A ground-state bootstrap for a spin-½ chain with XYY, XX and ZX terms

Each site n ∈ ℤ has a spin ½, with Pauli matrices Xₙ, Yₙ, Zₙ, and

H = Σₙ [−XₙYₙ₊₁Yₙ₊₂ + 0.75 XₙXₙ₊₁ + 0.5 ZₙXₙ₊₁].

Without a trial state, bound ⟨XₙYₙ₊₁Yₙ₊₂⟩ and the energy per site, e, in every translation-invariant ground state.

Bounds are rounded outwards (lower ones down, upper ones up). Widths and percentages come from the printed bounds.

A ground state is stationary and no local operator A can lower its energy, so ⟨[H, A]⟩ = 0 and ⟨A†[H, A]⟩ ≥ 0. Here

[H, Xₙ] = 2i(0.5YₙXₙ₊₁ + Xₙ₋₂Yₙ₋₁Zₙ + Xₙ₋₁ZₙYₙ₊₁),
[H, Yₙ] = 2i(0.75Xₙ₋₁Zₙ + 0.5Zₙ₋₁Zₙ − 0.5XₙXₙ₊₁ + 0.75ZₙXₙ₊₁ − ZₙYₙ₊₁Yₙ₊₂),
[H, Zₙ] = 2i(−0.75Xₙ₋₁Yₙ − 0.5Zₙ₋₁Yₙ − 0.75YₙXₙ₊₁ − Xₙ₋₂Yₙ₋₁Xₙ − Xₙ₋₁XₙYₙ₊₁ + YₙYₙ₊₁Yₙ₊₂).

A semidefinite program over locally translation-invariant density matrices on four spins gives only ⟨XₙYₙ₊₁Yₙ₊₂⟩ ≥ −0.708. Each line adds one equation, or the real part of one inequality, rescaled and with its strings translated to the origin. It was picked for its gain and brevity, from up to 12 violated ones tried at that step. Its value at the previous optimum and the program's new bound follow. Any last steps that gained almost nothing are left out.
- A = 3Z₂ + iX₁Y₂: ⟨30X₁X₂ + 10Z₁X₂ + 9X₁X₃ − 60X₁Y₂Y₃ + 12X₁Z₂Z₃ − 12X₁Y₃Y₄⟩ ≤ −9 (was 42.43), and now ⟨XₙYₙ₊₁Yₙ₊₂⟩ ≥ −0.352.
- A = X₁ − 2X₂: ⟨5Z₁X₂ − 20X₁Y₂Y₃ − 8X₁Z₂Z₃⟩ ≤ 0 (was 9.78), and now ⟨XₙYₙ₊₁Yₙ₊₂⟩ ≥ −0.186.
- A = X₁ + 2Z₁ + iY₁X₂: ⟨13X₁X₂ − 3X₁Z₂ + 5Z₁X₂ − 2Z₁Z₂ + 6X₁X₃ + 4Z₁X₃ + 4X₁X₂Z₃ − 30X₁Y₂Y₃ + 8X₁Z₂Z₃ + 4Z₁Y₂Y₃⟩ ≤ −4 (was 1.74), and now ⟨XₙYₙ₊₁Yₙ₊₂⟩ ≥ −0.151.
- A = X₁Y₂ − 2iX₁Z₂: ⟨12X₁ + 15X₁X₂ − 8Y₁Y₂ + Z₁X₂ − 30X₁Y₂Y₃ − 8X₁Y₂Y₃X₄⟩ ≤ 0 (was 7.48), and now ⟨XₙYₙ₊₁Yₙ₊₂⟩ ≥ −0.142.

Starting afresh from ⟨XₙYₙ₊₁Yₙ₊₂⟩ ≤ 0.708:
- A = Y₁ − iZ₁X₂: ⟨6X₁X₂ + 4Z₁X₂ + 3X₁X₃ + 2Z₁X₃ − 4X₁Y₂Y₃⟩ ≤ −3 (was −2.83), and still ⟨XₙYₙ₊₁Yₙ₊₂⟩ ≤ 0.708.
- A = Z₁Y₂: ⟨2Z₁ − 4X₁X₂ + 4Y₁Y₃ − 3X₁Y₂Y₃ − 2Z₁X₂X₃ − 2Z₁Y₂Y₃ + 3Z₁Z₂X₃ − 4X₁Y₂X₃Y₄ − 4Z₁Z₂Y₃Y₄⟩ = 0 (was −2.45), and now ⟨XₙYₙ₊₁Yₙ₊₂⟩ ≤ 0.707.
- A = Y₁X₂: ⟨2X₁ − 3Z₁ − 4X₁Z₃ − 3X₁Z₂X₃ − 2Y₁Y₂X₃ − 2Z₁Z₂X₃⟩ = 0 (was −1.39), and now ⟨XₙYₙ₊₁Yₙ₊₂⟩ ≤ 0.698.

Starting afresh from e ≤ 1.223:
- A = 2Z₁ + iY₁X₂: ⟨15X₁X₂ + 7Z₁X₂ + 6X₁X₃ + 4Z₁X₃ − 26X₁Y₂Y₃ + 8X₁Z₂Z₃⟩ ≤ −6 (was 35.22), and now e ≤ 0.172.
- A = 2Y₁ + iX₁X₂: ⟨6X₁X₂ + 5Z₁X₂ − 6X₁Y₂Y₃ + 4Y₁Z₂Y₃⟩ ≤ −2 (was 2.85), and now e ≤ 0.024.
- A = 2X₁ − X₂ − 2iY₁X₂: ⟨10X₁X₂ + 3X₁Z₂ + 20Z₁X₂ + 2Z₁Z₂ − 16X₁X₂Z₃ − 28X₁Y₂Y₃ − 8X₁Z₂Z₃ + 4Z₁Y₂Y₃⟩ ≤ −8 (was 4.46), and now e ≤ −0.021.

The state may be averaged over complex conjugation and over the Pauli strings that commute with H, which settles many equations. With the remaining ones that fit the window (for single strings A within it), and the inequalities of all A on k adjacent spins, the bounds are as follows. Widths are those of e, relative to the estimate |e| ≈ 1.10149 from the trial state below.

spins | k | equations | ⟨XₙYₙ₊₁Yₙ₊₂⟩ | e | width / |e| | time
3 | 1 | 2 | −0.148 to 1 | −1.480 to 0.001 | 134% | 0.06 s
4 | 2 | 8 | 0.018 to 0.689 | −1.278 to −0.370 | 82% | 0.1 s
5 | 3 | 32 | 0.303 to 0.529 | −1.1326 to −0.738 | 36% | 2 s
6 | 3 | 129 | 0.322 to 0.494 | −1.132 to −0.760 | 34% | 29 s

A matrix-product state of bond dimension 32 has ⟨XₙYₙ₊₁Yₙ₊₂⟩ = 0.4081 and proves e ≤ −1.10149. On five spins:

conditions | ⟨XₙYₙ₊₁Yₙ₊₂⟩
equations only | −0.563 to 0.566
equations, k = 1 | −0.125 to 0.566
equations, k = 2 | 0.047 to 0.557
equations, k = 3 | 0.303 to 0.529
e ≤ −1.10149 only | 0.338 to 0.514
equations, k = 3, e ≤ −1.10149 | 0.385 to 0.472

The interval from commutators, of width 0.226, is 1.3 times wider than the one from the trial energy, of width 0.176. On five spins positivity alone gives e ≥ −1.1391, and commutators raise that to −1.1326, closing about 17% of its gap to −1.10149. Without a trial state, the best bounds are 0.322 ≤ ⟨XₙYₙ₊₁Yₙ₊₂⟩ ≤ 0.494 and −1.132 ≤ e ≤ −0.760. They come from the first table's row for six spins. The programs' certificates are not printed.